Partition function of an Ising spin glass on the complete bipartite graph K(4,4)

Spins σ = ±1 on sites a to h have H = −ΣJσσ′ over 16 bonds.
J = 1: ae, af, ah, bg, bh, df, dg
J = −1: ag, be, ce, cg, de, dh
J = 3: bf
J = −3: cf, ch
Bound ln Z at kT = 4.

Bounds are rounded outwards (lower ones down, upper ones up), and the gaps between them come from the printed numbers.

As a trial state, keep only the tree ae, ah, bf, bg, cf, ch, dg. Correlations multiply along it, with t₁ = tanh(1/4) = 0.2449 and t₃ = tanh(3/4) = 0.6351, so the other bonds' J⟨σσ⟩ are: af via hc, t₁t₃²; ag via hcfb, −t₁²t₃³; be via fcha, −t₁²t₃³; bh via fc, t₃³; ce via ha, t₁²t₃; cg via fb, t₁t₃²; de via gbfcha, −t₁⁴t₃³; df via gb, t₁²t₃; dh via gbfc, −t₁²t₃³. Gibbs–Bogoliubov adds (2t₁²t₃ + 2t₁t₃² + t₃³ − 3t₁²t₃³ − t₁⁴t₃³)/T to 8 ln 2 + 4 ln cosh(1/4) + 3 ln cosh(3/4), so ln Z ≥ 6.564. Retuning the tree's correlations gives 6.600, with cf moving most, to −0.75.

If a random tree contains each bond with probability ρ, then H is the mean of tree models with couplings J/ρ, and convexity bounds ln Z from above. With the three trees
ae, be, bf, cf, cg, ch, dg
af, ag, bh, ce, cf, ch, dh
ah, bf, bg, cf, ch, de, df
equally likely, ln Z ≤ 8 ln 2 + (19/3) ln cosh(3/4) + (2/3) ln cosh(9/8) ≤ 7.536. Weighting all spanning trees by Π|J| makes ρ = |J| times the effective resistance: 1/3 on bh; 47/128 on af, ce, cg, df; 149/384 on ah, be, bg, dh; 41/96 on ae, ag, de, dg; 5/8 on cf; 21/32 on bf, ch. That gives 7.617.

Any n sites can hold Σρ ≤ n − 1, and within that limit the best ρ evens out |J|/ρ. Taking the densest part each time, and then contracting it, gives the bonds among b, c, f, h, with Σ|J| = 10 for three tree bonds; then the rest, with Σ|J| = 12 for four tree bonds. So ln Z ≤ 8 ln 2 + 3 ln cosh(5/6) + 4 ln cosh(3/4) ≤ 7.518, whatever the signs.

Splitting Z by the relative signs of some spins merges them into one, which feels the sum of their fields. Each line bounds one branch's ln Z with its own best ρ, after any constant ΣJσσ′/T among the merged spins.
b = c: field −2e − 2h; 7 ln 2 + 6 ln cosh(1/2) ≤ 5.573
b = −c: field 6f + 2g + 4h; 7 ln 2 + ln cosh(3/2) + ln cosh(1) + 3 ln cosh(2/3) + ln cosh(1/2) ≤ 6.884
b = c = d: field −3e + f + g − 3h; 6 ln 2 + 2 ln cosh(3/4) + 3 ln cosh(1/2) ≤ 5.0358
b = c = −d: field −e − f − g − h; 6 ln 2 + 5 ln cosh(2/5) ≤ 4.5487
b = −c = d: field −e + 7f + 3g + 3h; 6 ln 2 + ln cosh(7/4) + 3 ln cosh(3/4) + ln cosh(1/2) ≤ 6.1404
b = −c = −d: field e + 5f + g + 5h; 6 ln 2 + 2 ln cosh(5/4) + 3 ln cosh(1/2) ≤ 5.7908
b = c = d = a: field −2e + 2f − 2h; 5 ln 2 + 3 ln cosh(1/2) ≤ 3.8261
b = c = d = −a: field −4e + 2g − 4h; 5 ln 2 + 2 ln cosh(1) + ln cosh(1/2) ≤ 4.4535
b = c = −d = a: field −2g; 5 ln 2 + ln cosh(1/2) ≤ 3.5859
b = c = −d = −a: field −2e − 2f − 2h; 5 ln 2 + 3 ln cosh(1/2) ≤ 3.8261
b = −c = d = a: field 8f + 2g + 4h; 5 ln 2 + ln cosh(2) + ln cosh(1) + ln cosh(1/2) ≤ 5.3447
b = −c = d = −a: field −2e + 6f + 4g + 2h; 5 ln 2 + ln cosh(3/2) + ln cosh(1) + 2 ln cosh(1/2) ≤ 4.9952
b = −c = −d = a: field 2e + 6f + 6h; 5 ln 2 + 2 ln cosh(3/2) + ln cosh(1/2) ≤ 5.2968
b = −c = −d = −a: field 4f + 2g + 4h; 5 ln 2 + 2 ln cosh(1) + ln cosh(1/2) ≤ 4.4535
The table sums Z over the branches, giving each its own retuned tree for the lower bound. The spins are picked greedily for the upper bound, in an untimed search. Gaps are relative to ln Z − 8 ln 2, which by enumeration is 1.208.
spins merged | ln Z ≥ | ln Z ≤ | gap | time
bc | 6.661 | 7.123 | 38% | 0.05 s
bcd | 6.690 | 6.947 | 21% | 0.08 s
bcda | 6.752 | 6.753 | 0.083% | <0.01 s

Of 36 rings of 4 bonds, 20 are frustrated. Enumeration gives the levels −14 (×10), −10 (×20), −6 (×24), −2 (×74), … and ln Z = 6.753. Bethe's choice ρ = 1 gives 6.722, which the bounds already show to be too low. At other temperatures, without branching, ln Z is bounded as follows.
T | tree ≥ | exact | reweighted ≤
16 | 5.60 | 5.62 | 5.68
8 | 5.79 | 5.86 | 6.08
2 | 9.36 | 9.59 | 12.00
1 | 15.88 | 16.34 | 22.71